Temple and Lehmann bounds for a regularized Yukawa well in the s wave

In the continuum in three dimensions, H = −∇² + V(r) (ħ = 1, mass ½), with V(r) = −80(e^(−r) − e^(−3r))/r. Bound the lowest level E with ℓ = 0, using N-term polynomials in r times r e^(−5r) or in r² times r e^(−8r²) as reduced radial functions. Errors are relative to the binding energy.

Bounds are rounded outwards (lower ones down, upper ones up), and Temple's parameter ρ is rounded down. Errors and the gap come from the printed numbers.

Temple's bound, E ≥ ⟨H⟩ − σ²/(ρ − ⟨H⟩) with σ² = ⟨H²⟩ − ⟨H⟩², follows from (H − E)(H − ρ) ≥ 0. It needs a ρ above ⟨H⟩ and no higher than the rest of this sector's spectrum. Interval arithmetic shows V ≥ −22.61 − 0.361179/sinh²(2.1r) − 105.214221 sech²(2.1r). That Pöschl–Teller potential, a constant plus α²s(s − 1)/sinh²(αr) − α²b(b + 1) sech²(αr) with α = 2.1, s = 0.91 and b = 4.41, adds −α²(b − s − 2n)² to that constant for n nodes. It therefore has its second level at −22.61 − (2.1·1.5)² ≈ −32.53, so take ρ = −33. For reference, node counting gives −71.373813 < E < −71.373812. The tables give the N-term Ritz upper bound, that state's variance and Temple bound, and Lehmann's lower bound. Brackets give errors from the middle of the node count's interval.

For u = r e^(−5r), Hu/u = 10/r − 25 − 80e^(−r)/r + 80e^(−3r)/r. ⟨1/r⟩ = 5, ⟨e^(−r)/r⟩ = 500/121 ≈ 4.132231 and ⟨e^(−3r)/r⟩ = 500/169 ≈ 2.958580, so ⟨H⟩ ≈ −68.8921. The square is 100/r² − 500/r + 625 − 1600e^(−r)/r² + 4000e^(−r)/r + 6400e^(−2r)/r² + 1600e^(−3r)/r² − 4000e^(−3r)/r − 12800e^(−4r)/r² + 6400e^(−6r)/r², so ⟨H²⟩ ≈ 5000.0 − 2500.0 + 625.0 − 72727.3 + 16528.9 + 266666.7 + 61538.5 − 11834.3 − 457142.9 + 200000.0 ≈ 6154.6 and σ² ≈ 1408.5. Temple subtracts 1408.5/35.892 ≈ 39.24.
With u normalized and ru added, the matrices of 1, H and H² are S ≈ [[1, 0.3], [0.3, 0.12]], H ≈ [[−68.8921, −21.1919], [−21.1919, −6.98926]] and G ≈ [[6154.6, 1243.37], [1243.37, 503.836]]. From the unrounded entries, Ritz's equation is λ² + 84.7058λ + 1080.28 ≈ 0. Lehmann's bound, the best Temple bound in the span, is the root below ρ of det(G − ρH − λ(H − ρS)), here λ² − 493.915λ − 40697.6 ≈ 0.
N | Ritz | its σ² | its Temple bound | Lehmann
1 | −68.8 (3.6%) | 1410 | −108.2 (52%) | −108.2 (52%)
2 | −69.06 (3.2%) | 1004 | −97.0 (36%) | −71.93 (0.78%)
3 | −70.91 (0.65%) | 103 | −73.7 (3.3%) | −71.59 (0.30%)
4 | −71.344 (0.042%) | 15.8 | −71.76 (0.54%) | −71.50 (0.18%)
6 | −71.362 (0.017%) | 16.1 | −71.79 (0.58%) | −71.425 (0.072%)
8 | −71.37340 (0.00058%) | 0.166 | −71.3778 (0.0056%) | −71.37472 (0.0013%)
At N = 8 (90 ms), the Ritz state's innermost 1% of probability carries 61% of σ², and its outermost 1% carries 15%. The node count's ρ = −30.4 would take Lehmann's bound to −71.37463 (0.0011%).

For u = r e^(−8r²), Hu/u = 48 − 256r² − 80e^(−r)/r + 80e^(−3r)/r. ⟨r²⟩ = 3/32 = 0.09375, ⟨e^(−r)/r⟩ ≈ 3.64029 and ⟨e^(−3r)/r⟩ ≈ 2.45594, so ⟨H⟩ ≈ −70.7480. The square is 2304 − 24576r² + 65536r⁴ − 7680e^(−r)/r + 40960r e^(−r) + 6400e^(−2r)/r² + 7680e^(−3r)/r − 40960r e^(−3r) − 12800e^(−4r)/r² + 6400e^(−6r)/r², so ⟨H²⟩ ≈ 2304.00 − 2304.00 + 960.00 − 27957.46 + 8347.04 + 157766.97 + 18861.66 − 4537.67 − 252186.76 + 103820.83 ≈ 5074.61 and σ² ≈ 69.33. Temple subtracts 69.33/37.75 ≈ 1.837.
Adding r²u gives S ≈ [[1, 0.09375], [0.09375, 0.0146484]], H ≈ [[−70.748, −6.69019], [−6.69019, −0.752591]] and G ≈ [[5074.61, 484.977], [484.977, 50.6472]]. From the unrounded entries, Ritz's equation is λ² + 91.2262λ + 1448.22 ≈ 0. Lehmann's is λ² + 67.9647λ − 331.745 ≈ 0.
N | Ritz | its σ² | its Temple bound | Lehmann
1 | −70.74 (0.89%) | 69.3 | −72.6 (1.7%) | −72.6 (1.7%)
2 | −70.75 (0.87%) | 70.4 | −72.7 (1.9%) | −72.6 (1.7%)
3 | −71.318 (0.078%) | 14.9 | −71.71 (0.47%) | −71.69 (0.44%)
4 | −71.323 (0.071%) | 13.1 | −71.67 (0.41%) | −71.64 (0.37%)
6 | −71.3640 (0.014%) | 4.31 | −71.48 (0.15%) | −71.469 (0.13%)
8 | −71.3706 (0.0045%) | 1.98 | −71.423 (0.069%) | −71.420 (0.065%)
At N = 8 (1.7 s), the Ritz state's innermost 1% of probability carries 39% of σ², and its outermost 1% carries 7%.

With ρ = −33, the tables give at best −71.37472 ≤ E ≤ −71.37340, a gap of 0.0018%.